Ground-state bootstrap of a soft mode with three components

On the whole of ℝ³, with ħ = 1, H = ½(p_x² + p_y² + p_z²) + V and
  V = −0.5(x² + y² + z²) + 0.1(x² + y² + z²)² + 0.5(x² + y² + z²)³ + 0.25xyz.
Bound the ground energy E₀ on both sides.

Bounds, including derived ones, are rounded outwards (lower ones down, upper ones up). Widths, growth factors and percentages come from the printed numbers, and keep two significant digits.

Expanded, V = 0.5x⁶ + 1.5x⁴y² + 1.5x⁴z² + 1.5x²y⁴ + 3x²y²z² + 1.5x²z⁴ + 0.5y⁶ + 1.5y⁴z² + 1.5y²z⁴ + 0.5z⁶ + 0.1x⁴ + 0.2x²y² + 0.2x²z² + 0.1y⁴ + 0.2y²z² + 0.1z⁴ + 0.25xyz − 0.5x² − 0.5y² − 0.5z². The ground state is invariant under (y, z) → (−y, −z), (x, z) → (−x, −z), (y, z) → (z, y) and (x, y) → (y, x). The partial derivatives of V are
  V_x = 3x⁵ + 6x³y² + 6x³z² + 3xy⁴ + 6xy²z² + 3xz⁴ + 0.4x³ + 0.4xy² + 0.4xz² + 0.25yz − x
  V_y = 3x⁴y + 6x²y³ + 6x²yz² + 3y⁵ + 6y³z² + 3yz⁴ + 0.4x²y + 0.4y³ + 0.4yz² + 0.25xz − y
  V_z = 3x⁴z + 6x²y²z + 6x²z³ + 3y⁴z + 6y²z³ + 3z⁵ + 0.4x²z + 0.4y²z + 0.4z³ + 0.25xy − z
Stationarity, ⟨[H, O]⟩ = 0, gives
  O = xp_x: ⟨p_x²⟩ = 3⟨x⁶⟩ + 6⟨x⁴y²⟩ + 6⟨x⁴z²⟩ + 3⟨x²y⁴⟩ + 6⟨x²y²z²⟩ + 3⟨x²z⁴⟩ + 0.4⟨x⁴⟩ + 0.4⟨x²y²⟩ + 0.4⟨x²z²⟩ + 0.25⟨xyz⟩ − ⟨x²⟩
So E₀ = ⟨ε⟩, with ε = 2x⁶ + 6x⁴y² + 6x⁴z² + 6x²y⁴ + 12x²y²z² + 6x²z⁴ + 2y⁶ + 6y⁴z² + 6y²z⁴ + 2z⁶ + 0.3x⁴ + 0.6x²y² + 0.6x²z² + 0.3y⁴ + 0.6y²z² + 0.3z⁴ + 0.625xyz − x² − y² − z².

Every state has ⟨O†O⟩ ≥ 0, and the ground state also has ⟨O†[H, O]⟩ ≥ 0, as O cannot lower its energy. For O = ∂_x + W, with a polynomial W, these are ⟨P⟩ ≥ 0 and ⟨N⟩ ≥ 0, where
  P = xV_x + W² − W_x, N = ½V_xx − 2WV_x + 0.5|∇W|², and likewise in the other variables.

From below:
  O = ∂_x + 1.2x + 0.04yz + 0.66x³ + 0.66xy² + 0.66xz²: P₁ = 3.4356x⁶ + 6.8712x⁴y² + 6.8712x⁴z² + 3.4356x²y⁴ + 6.8712x²y²z² + 3.4356x²z⁴ + 0.0528x³yz + 0.0528xy³z + 0.0528xyz³ + 1.984x⁴ + 1.984x²y² + 1.984x²z² + 0.0016y²z² + 0.346xyz − 1.54x² − 0.66y² − 0.66z² − 1.2
  O = ∂_y + 1.2y + 0.04xz + 0.66x²y + 0.66y³ + 0.66yz²: P₂ = 3.4356x⁴y² + 6.8712x²y⁴ + 6.8712x²y²z² + 3.4356y⁶ + 6.8712y⁴z² + 3.4356y²z⁴ + 0.0528x³yz + 0.0528xy³z + 0.0528xyz³ + 1.984x²y² + 0.0016x²z² + 1.984y⁴ + 1.984y²z² + 0.346xyz − 0.66x² − 1.54y² − 0.66z² − 1.2
  O = ∂_z + 1.2z + 0.04xy + 0.66x²z + 0.66y²z + 0.66z³: P₃ = 3.4356x⁴z² + 6.8712x²y²z² + 6.8712x²z⁴ + 3.4356y⁴z² + 6.8712y²z⁴ + 3.4356z⁶ + 0.0528x³yz + 0.0528xy³z + 0.0528xyz³ + 0.0016x²y² + 1.984x²z² + 1.984y²z² + 1.984z⁴ + 0.346xyz − 0.66x² − 0.66y² − 1.54z² − 1.2
  ε − 0.5P₁ − 0.5P₂ − 0.5P₃ = 0.2822x⁶ + 0.8466x⁴y² + 0.8466x⁴z² + 0.8466x²y⁴ + 1.6932x²y²z² + 0.8466x²z⁴ + 0.2822y⁶ + 0.8466y⁴z² + 0.8466y²z⁴ + 0.2822z⁶ − 0.0792x³yz − 0.0792xy³z − 0.0792xyz³ − 0.692x⁴ − 1.3848x²y² − 1.3848x²z² − 0.692y⁴ − 1.3848y²z² − 0.692z⁴ + 0.106xyz + 0.43x² + 0.43y² + 0.43z² + 1.8
This equals 1.8 + Σ vᵀGv, where the positive pivots of G's Gaussian elimination show that it is a sum of squares:
  v = (xz², xy², x³, x), G = [0.2926, 0.2976, 0.2773, −0.3496; 0.2976, 0.3206, 0.2898, −0.3634; 0.2773, 0.2898, 0.2822, −0.346; −0.3496, −0.3634, −0.346, 0.43], pivots ≈ 0.29, 0.018, 0.016, 9.3×10⁻⁴
  v = (yz², y³, x²y, xz, y), G = [0.2666, 0.2628, 0.251, −0.0396, −0.3284; 0.2628, 0.2822, 0.263, −0.0396, −0.346; 0.251, 0.263, 0.267, −0.0396, −0.329; −0.0396, −0.0396, −0.0396, 0.0124, 0.053; −0.3284, −0.346, −0.329, 0.053, 0.43], pivots ≈ 0.27, 0.023, 0.020, 0.0063, 0.0012
  v = (z³, y²z, x²z, z), G = [0.2822, 0.29, 0.277, −0.346; 0.29, 0.321, 0.298, −0.364; 0.277, 0.298, 0.292, −0.349; −0.346, −0.364, −0.349, 0.43], pivots ≈ 0.28, 0.023, 0.012, 0.0011
Hence E₀ ≥ 1.8.

From above:
  O = ∂_x + 3.2x: N₄ = −19.2x⁶ − 38.4x⁴y² − 38.4x⁴z² − 19.2x²y⁴ − 38.4x²y²z² − 19.2x²z⁴ + 4.94x⁴ + 6.44x²y² + 6.44x²z² + 1.5y⁴ + 3y²z² + 1.5z⁴ − 1.6xyz + 7x² + 0.2y² + 0.2z² + 4.62
  O = ∂_y + 3.2y: N₅ = −19.2x⁴y² − 38.4x²y⁴ − 38.4x²y²z² − 19.2y⁶ − 38.4y⁴z² − 19.2y²z⁴ + 1.5x⁴ + 6.44x²y² + 3x²z² + 4.94y⁴ + 6.44y²z² + 1.5z⁴ − 1.6xyz + 0.2x² + 7y² + 0.2z² + 4.62
  O = ∂_z + 3.2z: N₆ = −19.2x⁴z² − 38.4x²y²z² − 38.4x²z⁴ − 19.2y⁴z² − 38.4y²z⁴ − 19.2z⁶ + 1.5x⁴ + 3x²y² + 6.44x²z² + 1.5y⁴ + 6.44y²z² + 4.94z⁴ − 1.6xyz + 0.2x² + 0.2y² + 7z² + 4.62
  −ε − 0.15N₄ − 0.15N₅ − 0.15N₆ = 0.88x⁶ + 2.64x⁴y² + 2.64x⁴z² + 2.64x²y⁴ + 5.28x²y²z² + 2.64x²z⁴ + 0.88y⁶ + 2.64y⁴z² + 2.64y²z⁴ + 0.88z⁶ − 1.491x⁴ − 2.982x²y² − 2.982x²z² − 1.491y⁴ − 2.982y²z² − 1.491z⁴ + 0.095xyz − 0.11x² − 0.11y² − 0.11z² − 2.079
This equals −2.9 + Σ vᵀGv:
  v = (z², y², x², 1), G = [0.577, 0.56223, 0.572, −0.6745; 0.56223, 0.577, 0.572, −0.6745; 0.572, 0.572, 0.579, −0.679; −0.6745, −0.6745, −0.679, 0.821], pivots ≈ 0.58, 0.029, 0.0046, 0.022
  v = (xz², xy², x³, yz, x), G = [0.9154, 0.8502, 0.8553, 0, −1.017; 0.8502, 0.9154, 0.8553, 0, −1.017; 0.8553, 0.8553, 0.88, 0, −1.035; 0, 0, 0, 0.08954, 0.0475; −1.017, −1.017, −1.035, 0.0475, 1.248], pivots ≈ 0.92, 0.13, 0.051, 0.090, 0.0031
  v = (yz², y³, x²y, y), G = [0.9222, 0.85885, 0.8949, −1.049; 0.85885, 0.88, 0.8623, −1.034; 0.8949, 0.8623, 0.9294, −1.046; −1.049, −1.034, −1.046, 1.239], pivots ≈ 0.92, 0.080, 0.051, 0.0040
  v = (z³, y²z, x²z, z), G = [0.88, 0.8589, 0.8623, −1.034; 0.8589, 0.9223, 0.8949, −1.049; 0.8623, 0.8949, 0.9294, −1.046; −1.034, −1.049, −1.046, 1.239], pivots ≈ 0.88, 0.084, 0.051, 0.0041
Hence E₀ ≤ 2.9.

Give weight 1 to x, y and z and weight 3 to each momentum. Both conditions, for all O up to a total weight, and stationarity, for products of two such O, form a semidefinite program in the moments. Its least and greatest ⟨H⟩ bound E₀, and its duals are checked exactly. The width between the bounds is relative to the zero-point energy, E₀ − min V ≈ 2.06.

constraints | free moments | lower | upper | width | seconds
⟨V⟩ with position moments only | 8 | −0.1813 | none | — | 0.04
weight 3, without ⟨O†[H, O]⟩ ≥ 0 | 8 | 1.804 | none | — | 0.06
weight 3 (23 operators) | 11 | 1.804 | 2.52 | 0.35 | 0.09
weight 4 (47 operators) | 22 | 1.844 | 1.895 | 0.025 | 0.2
weight 5 (86 operators) | 38 | 1.8809 | 1.8843 | 0.0017 | 0.5
weight 6 (150 operators) | 59 | 1.883099 | 1.883191 | 4.5×10⁻⁵ | 1
weight 7 (249 operators) | 92 | 1.88315770 | 1.88315779 | 4.4×10⁻⁸ | 4

Trial states give E₀ ≤ 1.928 (Hartree product) and E₀ ≤ 1.88315790 (24 oscillator states a variable). The bootstrap's upper bound passes the first at weight 4.

With constraints left out at weight 5, each bound's distance from the opposite end of the best interval, [1.88315770, 1.88315779], grows by the factor in brackets:

restriction | lower | upper
momenta appear in no product | 1.8742 (×4.0) | 2.50 (×540)
no O above weight 3 mixes variables | 1.846 (×16) | 2.36 (×420)
⟨O†O⟩ only without momenta | 0.97 (×400) | 2.00 (×100)
⟨O†[H, O]⟩ ≥ 0 only to weight 4, stationarity kept | 1.8808 (×1.0) | 1.895 (×10)
⟨O†O⟩ only to weight 4 | 1.851 (×14) | 1.894 (×9.5)

The same constraints bound other means. The further columns are uncertified.

mean of | certified at weight 5 | a loose optimum at weight 3, without ⟨O†[H, O]⟩ ≥ 0 | Hartree product state
x² | [0.24937, 0.25028] | 0.25 | 0.24
x²y² | [0.05561, 0.05603] | 0.061 | 0.058
x⁴ | [0.1668, 0.1681] | 0.18 | 0.15
p_x² | [1.0516, 1.0532] | 1.01 | 1.07

O = x − 0.01yz − 0.1x³ − 0.1xy² − 0.1xz² has zero mean, ⟨O[H, O]⟩ ≤ 0.3907 and ⟨O²⟩ ≥ 0.1977, so E₁ − E₀ ≤ 1.977 (diagonalization gives 1.973). The variance of x is at least 0.249, so the dipole sum rule makes its polarizability at least 4 × 0.249² ≥ 0.248. A Gaussian with variances 0.23, 0.23 and 0.23 gives E₀ ≤ 2.004, above the best upper bound by 5.9% of the zero-point energy.